Certifying the spin gap of a C₁₂H₈ hydrocarbon with three pentagons in the Hubbard model

The molecule is C₁₂H₈, with the SMILES C=C1C2=CC=CC2=C2C=CC=C12. Its 12 carbons, numbered in that order, have one π orbital each, and the 14 bonds are 1–2–…–12, 2–12, 3–7 and 8–12. The Hamiltonian is H = −t Σ hᵢⱼ + U Σ nᵢ↑nᵢ↓, where hᵢⱼ = Σσ (c†ᵢσ cⱼσ + h.c.) hops along a bond. Here t = 1 and U = 1, so energies are in units of t.

For 12 π electrons in this finite lattice model, E(S) is the lowest energy with total spin S. Which spin lies lowest, and by how much?

Bounds are rounded outwards (lower ones down, upper ones up). Gaps and ratios come from the rounded numbers.

The Hückel levels are −2.538, −1.861, −1.452, −1, −0.618, −0.358, −0.254, 0.707, 1.513, 1.618, 2.115 and 2.129, so 12 free electrons close a shell below a gap of 0.104. Atom by atom, the frontier orbitals are (0.63, 0.22, −0.27, −0.25, 0.18, 0.32, −0.07, −0.07, 0.32, 0.18, −0.25, −0.27) at −0.358 and (0, 0, 0.25, −0.33, −0.33, 0.25, 0.40, −0.40, −0.25, 0.33, 0.33, −0.25) at −0.254. The odd ring on atoms 3, 4, 5, 6 and 7 puts the graph outside Lieb's theorem. The table has the first four of the seven possible spins.

S | multiplets | free electrons | E(S) ≤ (Lanczos vector)
0 | 226,512 | −15.65 | −12.873
1 | 382,239 | −15.55 | −12.813
2 | 196,625 | −14.23 | −11.762
3 | 44,044 | −11.71 | −9.624

The trial states suggest Δ = E(1) − E(0) ≈ 0.060, but a positive lower bound on Δ needs a lower bound on E(1) above −12.873. We minimize ⟨H⟩ over moments for which ⟨A†B⟩ is a positive semidefinite matrix, and verify the dual solution in interval arithmetic. The sector enters as ⟨A†Z⟩ = 0 for Z = Σnᵢ − 12 and the total Sᶻ − S and S⁺, which annihilate a multiplet's top state. Moments are averaged over the symmetry (3↔12, 4↔11, 5↔10, 6↔9, 7↔8). Rung 0 draws A and B from 1, cᵢσ, nᵢ, nᵢ↑nᵢ↓, cᵢ↑cᵢ↓ and the spins Sᵢ, and each later rung adds a family, all together with adjoints, spin-rotated images and i ↔ j.

rung | added | moments | seconds | E(0) ≥ | E(1) ≥ | Δ ≥ | Δ ≤
0 | – | 261 and 474 | 0.6 | −15.567 | −15.444 | −2.571 | 2.754
1 | nᵢ↓cᵢ↑ on the 12 atoms | 364 and 680 | 0.9 | −13.329 | −13.054 | −0.181 | 0.516
2 | Sᶻᵢcⱼ↑ + S⁻ᵢcⱼ↓ on the 14 bonds | 822 and 1627 | 5.6 | −13.080 | −12.944 | −0.071 | 0.267
3 | c†ᵢσ cⱼσ′ and cᵢσ cⱼσ′ on the 14 bonds | 1332 and 2978 | 25 | −13.074 | −12.942 | −0.069 | 0.261
4 | c†ⱼ↓cᵢ↑cᵢ↓ on the 14 bonds | 2027 and 4410 | 57 | −13.053 | −12.913 | −0.040 | 0.240

No rung proves Δ > 0: the last leaves 0.100 between the bounds on E(1), which is 1.7 times the expected gap. The differences of each rung's two lower bounds, 0.275, 0.136, 0.132 and 0.140 from rung 1 on, are only estimates. At rung 2, a rotation-invariant mixture with only ⟨S²⟩ ≥ 2 has 822 moments and gives E(1) ≥ −13.081, a loss of 0.137. Keeping Sᶻ = 1 but dropping the condition on S⁺ gives −12.944, with no loss at these digits.

Some uncertified moments at rung 4, beside the symmetry-averaged trial states', are:

moment | S = 0, optimum | S = 0, trial | S = 1, optimum | S = 1, trial
⟨Sᶻ₁⟩ | 0.000 | 0.000 | 0.235 | 0.239
⟨Sᶻ₂⟩ | 0.000 | 0.000 | −0.004 | −0.009
⟨Sᶻ₃⟩ | 0.000 | 0.000 | 0.076 | 0.075
⟨Sᶻ₄⟩ | 0.000 | 0.000 | 0.080 | 0.080
⟨Sᶻ₅⟩ | 0.000 | 0.000 | 0.072 | 0.073
⟨Sᶻ₆⟩ | 0.000 | 0.000 | 0.079 | 0.076
⟨Sᶻ₇⟩ | 0.000 | 0.000 | 0.077 | 0.080
⟨h₁₂⟩ | 1.437 | 1.616 | 1.311 | 1.323
⟨h₂₃⟩ | 0.872 | 0.770 | 0.921 | 0.914
⟨h₃₄⟩ | 1.282 | 1.474 | 1.150 | 1.170
⟨h₃₇⟩ | 0.820 | 0.730 | 0.874 | 0.874
⟨h₄₅⟩ | 1.052 | 0.865 | 1.195 | 1.196
⟨h₅₆⟩ | 1.376 | 1.563 | 1.255 | 1.271
⟨h₆₇⟩ | 0.990 | 0.822 | 1.080 | 1.088
⟨h₇₈⟩ | 1.141 | 1.353 | 1.013 | 1.013
electrons per orbital at −1.000 | 1.971 | 1.975 | 1.964 | 1.986
electrons per orbital at −0.618 | 1.947 | 1.964 | 1.903 | 1.981
electrons per orbital at −0.358 | 1.404 | 1.939 | 1.027 | 0.994
electrons per orbital at −0.254 | 0.609 | 0.074 | 1.003 | 1.002

For other values of U the first rungs give these lower bounds on Δ.

U | E(0) ≤ | E(1) ≤ | difference | rung 1 | rung 2
2 | −10.562 | −10.463 | 0.099 | −0.634 | −0.287
4 | −7.266 | −7.091 | 0.175 | −1.263 | −0.568
8 | −4.147 | −4.029 | 0.118 | −1.333 | −0.539
16 | −2.157 | −2.095 | 0.062 | −0.871 | −0.301